Twelve impenetrable particles of unequal masses

Point particles of masses 1, 6, 3, 3, 4, 4, 4, 4, 2, 1, 3 and 2 keep that order in a hard box of length 1. H = −Σ(1/mᵢ)∂ᵢ², and ψ vanishes at every contact, so this is a billiard in a 12-simplex. Bound its ground energy E, in units of π².

Bounds are rounded outwards (lower ones down, upper ones up). Percentages come from the printed bounds.

Equal masses m are free fermions with E = 650/m, and adding mass lowers E, so 325/3 ≤ E ≤ 650.

Let s₀, …, s₁₂ be the gaps. Their product φ is positive, and its local energy Hφ/φ, whose minimum is a lower bound (Barta), is 2/(s₀s₁) + 1/(3s₁s₂) + 2/(3s₂s₃) + 2/(3s₃s₄) + 1/(2s₄s₅) + 1/(2s₅s₆) + 1/(2s₆s₇) + 1/(2s₇s₈) + 1/(s₈s₉) + 2/(s₉s₁₀) + 2/(3s₁₀s₁₁) + 1/(s₁₁s₁₂). Apply AM–GM with the weights (8, 2, 4, 4, 3, 3, 3, 3, 4, 6, 3, 6)/49. The resulting monomial is least at s = (8, 10, 6, 8, 7, 6, 6, 6, 7, 10, 9, 9, 6)/98, so π²E ≥ 8×49³/(6³⁶·7¹⁴·8²⁸·9²¹·10²⁰·12²⁸)^(1/49), or E ≥ 164.5.

Dropping the kinetic energy of every (k + 1)-th particle turns it into a wall that may stand anywhere. A block between walls costs e/length², and by Hölder the blocks together cost at least (Σ∛e)³. Unequal blocks are triangles and tetrahedra, certified by finite elements. Their e and all cube roots are rounded down.

k | frozen particles | blocks' masses and e | cost
1 | 1, 3, 5, 7, 9, 11 | (6) 1/6; (3) 1/3; (4) 1/4; (4) 1/4; (1) 1; (2) 1/2 | (0.550 + 0.693 + 0.629 + 0.629 + 1 + 0.793)³ ≥ 79.17
1 | 2, 4, 6, 8, 10, 12 | (1) 1; (3) 1/3; (4) 1/4; (4) 1/4; (2) 1/2; (3) 1/3 | (1 + 0.693 + 0.629 + 0.629 + 0.793 + 0.693)³ ≥ 87.35
2 | 1, 4, 7, 10 | (6, 3) 1.214; (4, 4) 5/4; (4, 2) 1.821; (3, 2) 2.062 | (1.066 + 1.077 + 1.221 + 1.272)³ ≥ 99.63
2 | 2, 5, 8, 11 | (1) 1; (3, 3) 5/3; (4, 4) 5/4; (2, 1) 3.643; (2) 1/2 | (1 + 1.185 + 1.077 + 1.538 + 0.793)³ ≥ 174.9
2 | 3, 6, 9, 12 | (1, 6) 2.475; (3, 4) 1.450; (4, 4) 5/4; (1, 3) 3.111 | (1.352 + 1.131 + 1.077 + 1.459)³ ≥ 126.4
3 | 1, 5, 9 | (6, 3, 3) 3.752; (4, 4, 4) 7/2; (1, 3, 2) 8.346 | (1.553 + 1.518 + 2.028)³ ≥ 132.5
3 | 2, 6, 10 | (1) 1; (3, 3, 4) 4.237; (4, 4, 2) 4.581; (3, 2) 2.062 | (1 + 1.618 + 1.660 + 1.272)³ ≥ 170.9
3 | 3, 7, 11 | (1, 6) 2.475; (3, 4, 4) 3.888; (4, 2, 1) 7.518; (2) 1/2 | (1.352 + 1.572 + 1.958 + 0.793)³ ≥ 182.7
3 | 4, 8, 12 | (1, 6, 3) 6.416; (4, 4, 4) 7/2; (2, 1, 3) 7.924 | (1.858 + 1.518 + 1.993)³ ≥ 154.7

Each particle moves in k of its k + 1 rows, so E ≥ 79.17 + 87.35 ≥ 166.5, E ≥ (99.63 + 174.9 + 126.4)/2 ≥ 200.4 and E ≥ (132.5 + 170.9 + 182.7 + 154.7)/3 ≥ 213.6. From above, try Πsᵃ, with a power a for each gap.

gap | adjacent Σ1/m | a | Σ(1/m)/(2a − 1) | mean s
s₀ | 1 | 3/2 | 1/2 | 4/50.5 = 0.079
s₁ | 1 + 1/6 = 7/6 | 7/4 | 7/15 | 4.5/50.5 = 0.089
s₂ | 1/6 + 1/3 = 1/2 | 5/4 | 1/3 | 3.5/50.5 = 0.069
s₃ | 1/3 + 1/3 = 2/3 | 3/2 | 1/3 | 4/50.5 = 0.079
s₄ | 1/3 + 1/4 = 7/12 | 5/4 | 7/18 | 3.5/50.5 = 0.069
s₅ | 1/4 + 1/4 = 1/2 | 5/4 | 1/3 | 3.5/50.5 = 0.069
s₆ | 1/4 + 1/4 = 1/2 | 5/4 | 1/3 | 3.5/50.5 = 0.069
s₇ | 1/4 + 1/4 = 1/2 | 5/4 | 1/3 | 3.5/50.5 = 0.069
s₈ | 1/4 + 1/2 = 3/4 | 3/2 | 3/8 | 4/50.5 = 0.079
s₉ | 1/2 + 1 = 3/2 | 7/4 | 3/5 | 4.5/50.5 = 0.089
s₁₀ | 1 + 1/3 = 4/3 | 7/4 | 8/15 | 4.5/50.5 = 0.089
s₁₁ | 1/3 + 1/2 = 5/6 | 3/2 | 5/12 | 4/50.5 = 0.079
s₁₂ | 1/2 | 5/4 | 1/3 | 3.5/50.5 = 0.069

With Σ(2a + 1) = 50.5 and the fourth column's sum, Dirichlet's integral gives π²E ≤ 49.5×48.5×(1901/360)/4. A polynomial factor improves on it:

degree | terms | E ≤ | excess over 213.6 | time
0 | 1 | 321.2 | 50% | 6 ms
1 | 13 | 318.5 | 49% | 6 ms
2 | 91 | 292.6 | 37% | 20 ms
3 | 455 | 286.3 | 34% | 0.4 s

So 213.6 ≤ E ≤ 286.3, where the lower bound is that of k = 3. The last trial state has the mean gaps (0.082, 0.088, 0.067, 0.075, 0.070, 0.067, 0.067, 0.068, 0.078, 0.097, 0.094, 0.080, 0.067).